Bounds on the charge gap of an acyclic C₁₀H₁₂ hydrocarbon in the Hubbard model

The molecule is C₁₀H₁₂, with the SMILES C=CC(=C)C=C(C=C)C=C. Its 10 carbons, numbered in that order, have one π orbital each, and the nine bonds are 1–2–3–4, 5–6–7–8, 9–10, 3–5 and 6–9. The Hamiltonian is H = −t Σ hᵢⱼ + U Σ nᵢ↑nᵢ↓, where hᵢⱼ = Σσ (c†ᵢσ cⱼσ + h.c.) hops along a bond. Here t = 1 and U = 1.5, so energies are in units of t.

E(N) is the lowest energy of this finite lattice model with N π electrons and any spin. We bound Δ = E(11) + E(9) − 2E(10), the model's ionization energy less its electron affinity.

Bounds are rounded outwards (lower ones down, upper ones up). Differences and percentages come from the printed numbers.

The Hückel levels are ±2.1085, ±1.6724, ±1, ±0.7935 and ±0.3574, so 10 free electrons close a shell below a gap of 0.7148. Atom by atom, the frontier orbitals are (0.22, 0.08, −0.20, −0.55, 0.40, 0.34, −0.14, −0.39, −0.14, −0.39) at −0.3574 and (0.22, −0.08, −0.20, 0.55, −0.40, 0.34, 0.14, −0.39, 0.14, −0.39) at 0.3574. The graph is bipartite, so particle–hole symmetry gives E(11) = E(9) + 1.5.

energy | N = 9 | N = 10 | N = 11 | second difference
free electrons | −11.5062 | −11.8636 | −11.5062 | 0.7148
least interaction energy | 0 | 0 | 1.5 | 1.5
best determinant found (upper bounds) | −8.546 | −8.114 | −7.046 | 0.636
Lanczos vector (upper bounds) | −8.959 | −8.641 | −7.459 | 0.864

The Lanczos vectors have spins 1/2, 0 and 1/2. To prove Δ > 0, lower bounds on E(9) and E(11) must add up to more than 2×(−8.641) = −17.282. For each N we minimize ⟨H⟩ over moments for which ⟨A†B⟩ is a positive semidefinite matrix and ⟨A†(Σnᵢ − N)⟩ = 0, averaging over the symmetry (7↔9, 8↔10), and verify the dual solution in interval arithmetic. For N = 9 and 11 every multiplet has a member with total Sᶻ = ½, so that is fixed too. Rung 0 draws A and B from 1, cᵢσ, nᵢ, nᵢ↑nᵢ↓, cᵢ↑cᵢ↓ and the spins Sᵢ, and each later rung adds a family, all together with adjoints, spin-rotated images and i ↔ j.

rung | added | most moments | seconds | E(9) ≥ | E(10) ≥ | E(11) ≥ | Δ ≥ | Δ ≤
0 | – | 421 | 0.6 | −11.507 | −11.864 | −10.007 | −4.232 | 7.310
1 | nᵢ↓cᵢ↑ on the 10 atoms | 603 | 0.9 | −9.267 | −8.889 | −7.767 | 0.248 | 1.360
2 | Sᶻᵢcⱼ↑ + S⁻ᵢcⱼ↓ on the 9 bonds | 1167 | 3.2 | −9.084 | −8.742 | −7.584 | 0.614 | 1.066
3 | Sᶻᵢcₖ↑ + S⁻ᵢcₖ↓ on the 10 pairs i, k two bonds apart | 2182 | 17 | −9.039 | −8.687 | −7.539 | 0.704 | 0.956
4 | c†ᵢσ cⱼσ′ and cᵢσ cⱼσ′ on the 9 bonds | 2848 | 35 | −9.034 | −8.684 | −7.534 | 0.714 | 0.950
5 | nᵢcⱼ↑ on the 9 bonds | 3885 | 76 | −9.015 | −8.680 | −7.515 | 0.752 | 0.942

Rung 1 is the first to prove Δ > 0. By the last, 10 electrons are favoured over both 9 and 11 for every chemical potential between −8.641 + 9.015 = 0.374 and −7.515 + 8.641 = 1.126. From rung 5 on, the interaction provably widens the free gap of 0.7148. Rung 3 shows that the determinants' 0.636 is too low. The last brackets on the three energies are 0.056, 0.039 and 0.056 wide, which makes that on Δ 0.190 wide, or 22% of the trial states' |Δ|.

Rung 4 gives these bounds when it is told less about the sector.

rung 4 with | E(9) ≥ | E(10) ≥ | E(11) ≥ | Δ ≥ | Δ ≤
no condition on Sᶻ | −9.071 | −8.684 | −7.571 | 0.640 | 0.950
only ⟨Σnᵢ⟩ = N | −9.071 | −8.684 | −7.571 | 0.640 | 0.950

These are some of the last rung's uncertified moments, with the symmetry-averaged trial states' in brackets.

moment | N = 9 | N = 10 | N = 11
⟨n₁⟩ | 0.933 (0.939) | 1.000 (1.000) | 1.067 (1.061)
⟨n₂⟩ | 0.970 (0.979) | 1.000 (1.000) | 1.030 (1.021)
⟨n₃⟩ | 0.909 (0.911) | 1.000 (1.000) | 1.091 (1.089)
⟨n₄⟩ | 0.821 (0.817) | 1.000 (1.000) | 1.179 (1.183)
⟨n₅⟩ | 0.853 (0.855) | 1.000 (1.000) | 1.147 (1.145)
⟨n₆⟩ | 0.863 (0.856) | 1.000 (1.000) | 1.137 (1.144)
⟨n₇⟩ | 0.944 (0.947) | 1.000 (1.000) | 1.056 (1.053)
Σ⟨nᵢ↑nᵢ↓⟩ | 1.345 (1.408) | 1.762 (1.805) | 2.345 (2.408)

For other values of U rung 3 gives:

U | E(9) | E(10) | E(11) | Δ ≥ | trial Δ | Δ ≤
1 | [−9.751, −9.710] | [−9.623, −9.599] | [−8.751, −8.710] | 0.696 | 0.778 | 0.826
2 | [−8.423, −8.299] | [−7.863, −7.793] | [−6.423, −6.299] | 0.740 | 0.988 | 1.128
4 | [−6.686, −6.396] | [−5.464, −5.335] | [−2.686, −2.396] | 1.298 | 1.878 | 2.136
8 | [−5.038, −4.598] | [−3.156, −3.056] | [2.962, 3.402] | 4.036 | 4.916 | 5.116
16 | [−3.909, −3.413] | [−1.635, −1.593] | [12.091, 12.587] | 11.368 | 12.360 | 12.444